Ranking seven arrangements of LiH₅⁶⁺ at R = 1.5 bohr

Two electrons (three for doublets and quartets) move in the continuum around fixed charges Z = 3, 1, 1, 1, 1 and 1. In atomic units Ĥ is the sum of h = −∇²/2 − ΣZ/r for each electron and the Coulomb energies among the electrons and among the centres. With R = 1.5, the shapes are:
(a) Li, H(1), H(2), H(3), H(4) and H(5) go round a regular hexagon of side R (C2v, in the yz plane)
(b) H(2) and H(3) are the poles of a trigonal bipyramid and Li, H(4) and H(5) its equator, all at a distance R from H(1) at its centre (C2v, with H(2) at (0, 1.50, −0.38))
(c) Li and H(2) are the poles of a trigonal bipyramid and H(3), H(4) and H(5) its equator, all at a distance R from H(1) at its centre (C3v)
(d) H(1) and H(2) are the poles of a trigonal bipyramid and H(3), H(4) and H(5) its equator, all at a distance R from Li at its centre (D3h)
(e) H(1), Li and H(2) are one row of a square grid of spacing R, and H(3), H(4) and H(5) lie beside them in that order (C2v, in the yz plane)
(f) H(1), H(2) and H(3) form an equilateral triangle of side 2R, and Li, H(4) and H(5) are the midpoints of the sides opposite them, in that order (C2v, in the yz plane)
(g) Li, H(1) and H(2) form an equilateral triangle of side 2R, and H(3), H(4) and H(5) are the midpoints of the sides opposite them, in that order (C2v, in the yz plane)
How are their lowest singlets, triplets, doublets and quartets ordered?

Bounds are rounded outwards (lower ones down, upper ones up). Widths come from the printed bounds.

Each shape's own Coulomb energy, and certified bounds on its lowest one-electron levels, are:

shape | centres' energy | lower bounds on the levels of h
(a) | 4·1/1.5 + 2·3/1.5 + 4·1/2.598 + 2·3/2.598 + 2·1/3 + 3/3 ≈ 12.182 | 1a₁ −6.964, 2a₁ −4.258, 1b₂ −4.006
(b) | 4·1/1.5 + 3/1.5 + 4·1/2.1213 + 2·3/2.1213 + 1/2.5981 + 2·3/2.5981 + 1/3 ≈ 12.408 | 1a₁ −6.920, 2a₁ −4.741, 1b₂ −3.829
(c) | 4·1/1.5 + 3/1.5 + 3·1/2.1213 + 3·3/2.1213 + 3·1/2.5981 + 3/3 ≈ 12.478 | 1a₁ −6.951, 2a₁ −4.736, 1e −3.755
(d) | 5·3/1.5 + 6·1/2.1213 + 3·1/2.5981 + 1/3 ≈ 14.316 | 1a₁′ −7.838, 1a₂″ −4.328, 1e′ −4.234
(e) | 4·1/1.5 + 3·3/1.5 + 2·1/2.121 + 2·3/2.121 + 2·1/3 + 2·1/3.354 ≈ 13.701 | 1a₁ −7.472, 2a₁ −4.558, 1b₂ −4.349
(f) | 5·1/1.5 + 4·3/1.5 + 2·1/2.598 + 3/2.598 + 3·1/3 ≈ 14.258 | 1a₁ −7.580, 2a₁ −4.758, 1b₂ −4.419
(g) | 7·1/1.5 + 2·3/1.5 + 2·1/2.598 + 3/2.598 + 1/3 + 2·3/3 ≈ 12.925 | 1a₁ −6.936, 2a₁ −4.799, 1b₂ −3.974

The electrons' repulsion is positive, so filling those levels gives a lower bound, called bare. Bazley's bound restores part of the repulsion, by the Cauchy–Schwarz inequality 1/r₁₂ ≥ (Q r₁₂ Q)⁻¹ on a set Q of orbital pairs. Correlated Gaussians give the upper bound. If that lies below Bazley's bound ρ on the next level of the same symmetry (or a later one, if several are treated together), their residual, weighted by the inverse kinetic energy, gives a third lower bound (Temple and Lehmann). The lowest singlet has no node and so is totally symmetric, while for other spins the lower bounds are taken over every symmetry and Gaussians are tried in the likeliest. The leading configurations' weights are uncertified. Energies below include the centres' own, unrounded. Each enclosure's width is divided by the difference between the table's highest and lowest upper bounds, and braces group overlapping enclosures.

singlet | lowest found | bare | Bazley | best enclosure | width
(a) | ¹A₁ (1a₁)² 96% | −1.746 | −0.199 | [−0.039982, −0.039851] | 0.016%
(b) | ¹A₁ (1a₁)² 93% | −1.432 | 0.088 | [0.231077, 0.231366] | 0.035%
(c) | ¹A₁ (1a₁)² 94% | −1.424 | 0.091 | [0.232196, 0.232467] | 0.033%
(d) | ¹A₁′ (1a₁′)² 97% | −1.360 | 0.226 | [0.3726873, 0.3727167] | 0.0036%
(e) | ¹A₁ (1a₁)² 96% | −1.244 | 0.316 | [0.472777, 0.472959] | 0.022%
(f) | ¹A₁ (1a₁)² 96% | −0.903 | 0.657 | [0.7879148, 0.7879438] | 0.0035%
(g) | ¹A₁ (1a₁)² 93% | −0.948 | 0.563 | [0.7138339, 0.7138787] | 0.0054%

So (a) < (b) < (c) < (d) < (e) < (g) < (f), with (a) the lowest of these by at least 0.270928. Of 21 comparisons with the upper bounds, the bare bounds settle 0, Bazley's 16 and the best 21. Without the centres' energy the order is (d) < (f) < (e) < (c) < (a) < (g) < (b).

triplet | lowest found | bare | Bazley | best enclosure | width
(a) | ³A₁ 1a₁ 2a₁ 96% | 0.960 | 1.511 | [1.52444, 1.52695] | 0.16%
(b) | ³A₁ 1a₁ 2a₁ 98% | 0.747 | 1.352 | [1.367050, 1.367820] | 0.049%
(c) | ³A₁ 1a₁ 2a₁ 98% | 0.791 | 1.399 | [1.407418, 1.408236] | 0.053%
(d) | ³A₂″ 1a₁′ 1a₂″ 98% | 2.150 | 2.902 | [2.925308, 2.925498] | 0.012%
(e) | ³A₁ 1a₁ 2a₁ 98% | 1.670 | 2.338 | [2.36248, 2.36524] | 0.18%
(f) | ³A₁ 1a₁ 2a₁ 98% | 1.919 | 2.601 | [2.610402, 2.610698] | 0.019%
(g) | ³A₁ 1a₁ 2a₁ 97% | 1.189 | 1.765 | [1.783576, 1.783755] | 0.011%

So (b) < (c) < (a) < (g) < (e) < (f) < (d), with (b) the lowest of these by at least 0.039598. Of 21 comparisons with the upper bounds, the bare bounds settle 11, Bazley's 21 and the best 21. Without the centres' energy the order is (f) < (d) < (e) < (g) < (c) < (b) < (a).

doublet | lowest found | bare | Bazley | best enclosure | width
(a) | ²A₁ | −6.004 | −3.394 | [−3.2954, −3.2163] | 10%
(b) | ²A₁ | −6.173 | −3.424 | [−3.393, −3.241] | 19%
(d) | ²A₂″ | −5.688 | −2.622 | [−2.525, −2.4466] | 9.9%
(e) | ²A₁ | −5.802 | −2.899 | [−2.828, −2.705] | 15%
(f) | ²A₁ | −5.661 | −2.729 | [−2.6505, −2.5720] | 9.9%
(g) | ²A₁ | −5.747 | −3.081 | [−2.9575, −2.8978] | 7.5%

No doublet was sought for (c). For the others {(b), (a)} < (g) < (e) < (f) < (d). Of 15 comparisons with the upper bounds, the bare bounds settle 0, Bazley's 11 and the best 14. Without the centres' energy the order is {(f), (d)} < (e) < (g) < (b) < (a).

quartet | lowest found | bare | Bazley | best enclosure | width
(a) | ⁴B₂ | −3.046 | −1.439 | [−1.439, −1.401] | 2.7%
(b) | ⁴B₂ | −3.082 | −1.392 | [−1.392, −1.352] | 2.8%
(d) | ⁴E″ | −2.084 | −0.027 | [−0.027, 0.0144] | 2.9%
(e) | ⁴B₂ | −2.679 | −0.836 | [−0.836, −0.787] | 3.5%
(f) | ⁴B₂ | −2.500 | −0.560 | [−0.560, −0.5317] | 2.0%
(g) | ⁴B₂ | −2.785 | −1.128 | [−1.128, −1.088] | 2.8%

No quartet was sought for (c). For the others (a) < (b) < (g) < (e) < (f) < (d), with (a) the lowest of these by at least 0.009. Of 15 comparisons with the upper bounds, the bare bounds settle 0, Bazley's 15 and the best 15. Without the centres' energy the order is (f) < (e) < (d) < (g) < (b) < (a).